A particle in a convex pentagon

The vertices are A(0, 0), B(2, 0), C(9, 5), D(7, 5) and E(0, 3). Bound the lowest eigenvalue λ of the continuum −∇² with hard walls.

Bounds are rounded outwards (lower ones down, upper ones up), and mean energies are rounded up. Gaps and errors come from the printed bounds.

Each side has a linear function d that vanishes on it, and a point's distance from it is d/|∇d|.

side | function | length | value at (2, 2) | length/distance
AB | d₁ = y | 2 | 2 | 1
BC | d₂ = 7y + 10 − 5x | √74 | 14 | 37/7
CD | d₃ = 5 − y | 2 | 3 | 2/3
DE | d₄ = 2x + 21 − 7y | √53 | 11 | 53/11
EA | d₅ = x | 3 | 2 | 3/2

The area is S = 20.5, the perimeter P = 22.882, and the last column adds up to Q = 13.271. As d₂ + d₄ + 3d₅ = 31, the inradius is R ≤ 31/(√74 + √53 + 3) ≤ 1.642. With j = 2.4048255… the first zero of J₀, the classical inequalities for convex regions give:

name | inequality | bound
Hersch | λ ≥ (π/2R)² | 0.9151
Makai | λ ≥ (πP/4S)² | 0.7685
Faber–Krahn | λ ≥ πj²/S | 0.8862
Pólya–Szegő | λ ≤ j²Q/2S | 1.872
Pólya | λ ≤ (πP/2S)² | 3.075

Next, |∇ψ|² = (1/10)(∂xψ + 3∂yψ)² + (1/10)(3∂xψ − ∂yψ)². The longest chords in these directions are (25/19)×(1, 3) (between B and (63/19, 75/19)) and (31/22)×(3, −1) (between E and (93/22, 35/22)). On a chord t×v, the squared derivative along v costs at least π²/t², so λ ≥ π²(361/6250 + 242/4805) ≥ 1.067.

Barta's bound is the infimum of −∇²φ/φ for a positive φ. With φ = d₁^0.1 d₂^0.9 d₃^0.2 d₄^0.8 d₅^0.7 that ratio is

0.09/d₁² + 6.66/d₂² + 0.16/d₃² + 8.48/d₄² + 0.21/d₅² − 1.26/(d₁d₂) + 0.04/(d₁d₃) + 1.12/(d₁d₄) + 2.52/(d₂d₃) + 84.96/(d₂d₄) + 6.3/(d₂d₅) − 2.24/(d₃d₄) − 2.24/(d₄d₅).

Exact Bernstein coefficients on 17 triangles show it to be at least 0.857. At (1.7, 2.1), where d = (2.1, 16.2, 2.9, 9.7, 1.7), it is 0.8597. This bound is below Hersch's.

Crouzeix–Raviart elements prove λ₂ ≥ 2.37, so Temple's bound is mean − variance/(2.37 − mean). The trial states are d₁d₂d₃d₄d₅ times a polynomial. The mean energy and variance below belong to the polynomial that is best for Temple, and Rayleigh's upper bound has its own.

degree | terms | mean | variance | Temple | Rayleigh | gap/Rayleigh | time
0 | 1 | 1.826 | 2.31 | no bound | 1.826 | – | 5 ms
1 | 3 | 1.519 | 0.337 | 1.122 | 1.491 | 25% | 7 ms
2 | 6 | 1.527 | 0.298 | 1.173 | 1.478 | 21% | 7 ms
4 | 15 | 1.6312 | 0.20333 | 1.355 | 1.458 | 7.1% | 10 ms
6 | 28 | 1.751 | 0.209 | 1.413 | 1.456 | 3.0% | 20 ms
8 | 45 | 1.7652 | 0.2064 | 1.423 | 1.45501 | 2.2% | 40 ms

Lehmann–Goerisch with 696 quintic finite-element functions gives 1.454557 ≤ λ ≤ 1.454559. Measured from the latter, Temple's error at degree 8 is about 70 times Rayleigh's. At D, with 164.1°, ψ grows as r^1.10, but these polynomials as r².